The ground-state spin of Fe₇ as a sulfide-bridged vertex-sharing double cubane

Sites 1…5 are Fe²⁺ (s = 2); sites 6, 7 are Fe³⁺ (s = 5/2). H = Σ J Sᵢ·Sⱼ over 12 bonds (model values, cm⁻¹):
J = 400 on 6–7
J = 250 on 4–6, 4–7, 5–6, 5–7
J = 100 on 1–2, 1–3, 1–4, 2–3, 2–4, 3–4, 4–5
Without diagonalizing, which total spin from 0 to 15 has the least energy E(S)? M is the total Sᶻ.

Bounds are rounded outwards (lower ones down, upper ones up) unless marked “about”. Differences and the percentage come from the printed bounds.

Lieb–Mattis fails on the loop 1–2–3–1, with its 3 antiferromagnetic bonds. A best collinear state turns 2, 4, 6 down and frustrates 1–3, 2–4, 4–6, 5–7, for an energy −10300 + 2×3300 = −3700 and |M| = 2.

S(A) sums the spins on the sites A, and a ⊗ b → c gives the sizes of two spins and of their sum. In a coupled state Sᵢ acts as gᵢS(A) (projection theorem), with g = 1 at first. Joining A to B adds the energy K times the product S(A)·S(B), where K = Σ J gᵢgⱼ over the bonds between them:
  Align S(4,5) to 4: g = 1/2, inner bonds 100×4 = 400.
  S₆ with S₇, 5/2 ⊗ 5/2 → 2: product (6 − 8.75 − 8.75)/2 = −5.75, K = 400, energy −2300; g scales by 1/2 and 1/2.
  S₂ with S₃, 2 ⊗ 2 → 0: product (0 − 6 − 6)/2 = −6, K = 100, energy −600.
  S₁ with S(6,7), 2 ⊗ 2 → 4: product (20 − 6 − 6)/2 = 4, K = 0, energy 0; g scales by 1/2 and 1/2.
  S(1,6,7) with S(4,5), 4 ⊗ 4 → 0: product (0 − 20 − 20)/2 = −20, K = 100×(1/2)×(1/2) + 4×250×(1/4)×(1/2) = 150, energy −3000.
So min E ≤ 400 − 2300 − 600 − 3000 = −5500, with S = 0. A matrix-product state certifies E(0) ≤ −5516.3. Any sector with a lower bound above that is out.

Split H − 300M into solvable pieces, whose minima add up to a lower bound. M′ is a piece's own M:
  75 S(4,6,7)² is least at spin 0: 75×0 = 0
  75 S(5,6,7)² − 300M′ is least at spin 1: 75×2 − 300×1 = −150
  50 S(1,2,3,4)² − 300M′ is least at spin 2: 50×6 − 300×2 = −300
  50 S(4,5,6,7)² is least at spin 0: 50×0 = 0
Bonds in several pieces get their full J: 150 + 100 = 250 on 4–6, 5–6; 2×150 + 100 = 400 on 6–7. The pieces' fields total 300 on every site. Subtract the squares' s(s+1) terms, 6200. The sum is −150 − 300 − 6200 = −6650, so at M = S, E(S) ≥ −6650 + 300S. That reaches −5516.3 at S ≈ 3.78, and excludes S ≥ 4.

A moment bound minimizes ⟨H⟩ requiring only ⟨O†O⟩ ≥ 0 for spin polynomials O of a given degree (at degree 3, scalars and vectors on connected sites), and that S² acts as S(S+1) in the moments used. Optimality adds two facts about a sector's lowest state: ⟨[H, Sᵢ·Sⱼ×Sₖ]⟩ = 0, and ⟨[O, [H, O]]⟩ ≥ 0 for O = Σ c Sᵢ·Sⱼ. Certified bounds on E(S) (costs are for S = 0), with a dash where one wasn't run:
S | multiplets | degree 1 (8 moments, <0.1 s) ≥ | degree 2 (61, <0.1 s) ≥ | + optimality (61, 0.1 s) ≥ | + degree 3 (231, 3 s) ≥ | trial ≤
0 | 311 | −5960.1 | −5585.9 | −5585.9 | −5577.9 | −5516.3
1 | 885 | −5949.3 | −5530.4 | −5530.0 | −5511.8 | −5477.7
2 | 1325 | −5840.1 | −5411.3 | – | – | –
3 | 1575 | −5660.1 | −5223.8 | – | – | –
The spins not listed are already excluded.

Degree 1 removes none; degree 2 removes S = 2 and 3; optimality removes none; degree 3 removes S = 1. E(0) is enclosed to 61.6 cm⁻¹ (1.1% of 5516.3). So the ground state has S = 0, and not the collinear 2. The lowest level of another spin lies between −5511.8 + 5516.3 = 4.5 and −5477.7 + 5577.9 = 100.2 cm⁻¹ higher. In H − hM, no higher spin crosses before h = 4.5 cm⁻¹, about 4.8 T at g = 2 (0.9337 cm⁻¹ per tesla).

Uncertified, symmetrized ⟨Sᵢ·Sⱼ⟩ at S = 0 in the last relaxation (trial state in brackets), for one bond of each symmetry class: −2.37 (−2.00) on 1–2, −1.35 (−1.76) on 1–4, 3.92 (3.92) on 4–5, −2.94 (−2.31) on 4–6, −3.25 (−2.65) on 5–6, −4.40 (−5.75) on 6–7.